The hyperfine ground state of a quantum dot with 206 nuclei

A spin 1/2, S₁, has H = Σ A S₁·I (model values, MHz) with 6 × ²⁷Al (I = 5/2, A = 50), 50 × ²⁷Al (I = 5/2, A = 40), 50 × ¹¹⁵In (I = 9/2, A = 6) and 100 × ²⁷Al (I = 5/2, A = 1). Bound the lowest energy E₀.

Bounds are rounded outwards (lower ones down, upper ones up), term by term in the sums for δ and for the coupled state. Errors come from the printed bounds.

E₀ is at least the sum of the minima of H's parts, and for spins a ≤ b a dot product lies between −a(b+1) and ab. Nucleus by nucleus, E₀ ≥ −6×50×(1/2)×(5/2 + 1) − 50×40×(1/2)×(5/2 + 1) − 50×6×(1/2)×(9/2 + 1) − 100×1×(1/2)×(5/2 + 1) = −5025.

Call the groups' total spins S₂ to S₅. A star of bonds has no sign problem, so by Perron–Frobenius the ground state has each at its largest size, K = 6×5/2 = 15 for S₂, 50×5/2 = 125 for S₃, 50×9/2 = 225 for S₄ and 100×5/2 = 250 for S₅. Lieb–Mattis gives its total spin, S = |15 + 125 + 225 + 250 − 1/2| = 1229/2. The collinear state gives E₀ ≤ −(1/2)×(50×15 + 40×125 + 6×225 + 1×250) = −3675, and group by group E₀ ≥ −50×(1/2)×(15 + 1) − 40×(1/2)×(125 + 1) − 6×(1/2)×(225 + 1) − 1×(1/2)×(250 + 1) = −3723.5.

Slice the couplings into nested layers, each with one coupling to a sum of spins S(…):
  10 S₁·S₂ ≥ −10×(1/2)×(15 + 1) = −80
  34 S₁·S(2,3) ≥ −34×(1/2)×(140 + 1) = −2397
  5 S₁·S(2,3,4) ≥ −5×(1/2)×(365 + 1) = −915
  S₁·S(2,3,4,5) ≥ −1×(1/2)×(615 + 1) = −308
So E₀ ≥ −3700.

For spin 1/2 and A > 0 the ground state has every group up and the central spin down, mixed with single flip-flops. Its energy is −ΣAK/2 − δ, where the secular equation reads δ = Σ A²K/(2ΣAK + 2δ − A). Here 2ΣAK = 14700 and A²K = 50²×15 = 37500, 40²×125 = 200000, 6²×225 = 8100, 1²×250 = 250. The right side falls with δ, so upper and lower bounds alternate, starting from half the largest A:
  δ ≤ 25 gives δ ≥ 37500/14700 + 200000/14710 + 8100/14744 + 250/14749 ≥ 2.55 + 13.59 + 0.54 + 0.01 = 16.69
  δ ≥ 16.69 gives δ ≤ 37500/14683.38 + 200000/14693.38 + 8100/14727.38 + 250/14732.38 ≤ 2.56 + 13.62 + 0.55 + 0.02 = 16.75
So E₀ ≥ −(14700/4 + 16.75) = −3691.75, and E₀ ≤ −3691.69.

From above, couple spins of sizes a and b to c (a ⊗ b → c), step by step. In a coupled state Sᵢ acts as gᵢS(X) (projection theorem), with g = 1 at first. Joining X to Y adds the energy G times the product S(X)·S(Y), where G = Σ A gᵢgⱼ over the bonds between them:
  Align S(2,3) to 140: g = 3/28 for spin 15 and 25/28 for spin 125.
  Align S(4,5) to 475: g = 9/19 for spin 225 and 10/19 for spin 250.
  S₁ with S(2,3), 1/2 ⊗ 140 → 279/2: product (19599.75 − 0.75 − 19740)/2 = −70.5, G = 50×(3/28) + 40×(25/28) = 575/14, energy −81075/28; g scales by (0.75 − 70.5)/19599.75 = −1/281 and 282/281.
  S(1,2,3) with S(4,5), 279/2 ⊗ 475 → 1229/2: product (378224.75 − 19599.75 − 226100)/2 = 66262.5, G = 6×(−1/281)×(9/19) + 1×(−1/281)×(10/19) = −64/5339, energy < −794.3.
So E₀ ≤ −81075/28 − 794.3 < −3689.8, with S = 1229/2.

Diagonalizing 5 states certifies −3691.733 ≤ E₀ ≤ −3691.732 MHz. Measured from the upper end, and relative to the 16.732 that it gains below the collinear state, the errors are 7968% for nuclei, 190% for groups, 49% for layers, 0.11% for δ's lower bound on E₀ and 12% for the coupled state. At total Sᶻ = 1229/2, ⟨Sᶻ⟩ ≈ −0.498 for S₁, 15.000 for S₂, 124.998 for S₃, 225.000 for S₄ and 250.000 for S₅.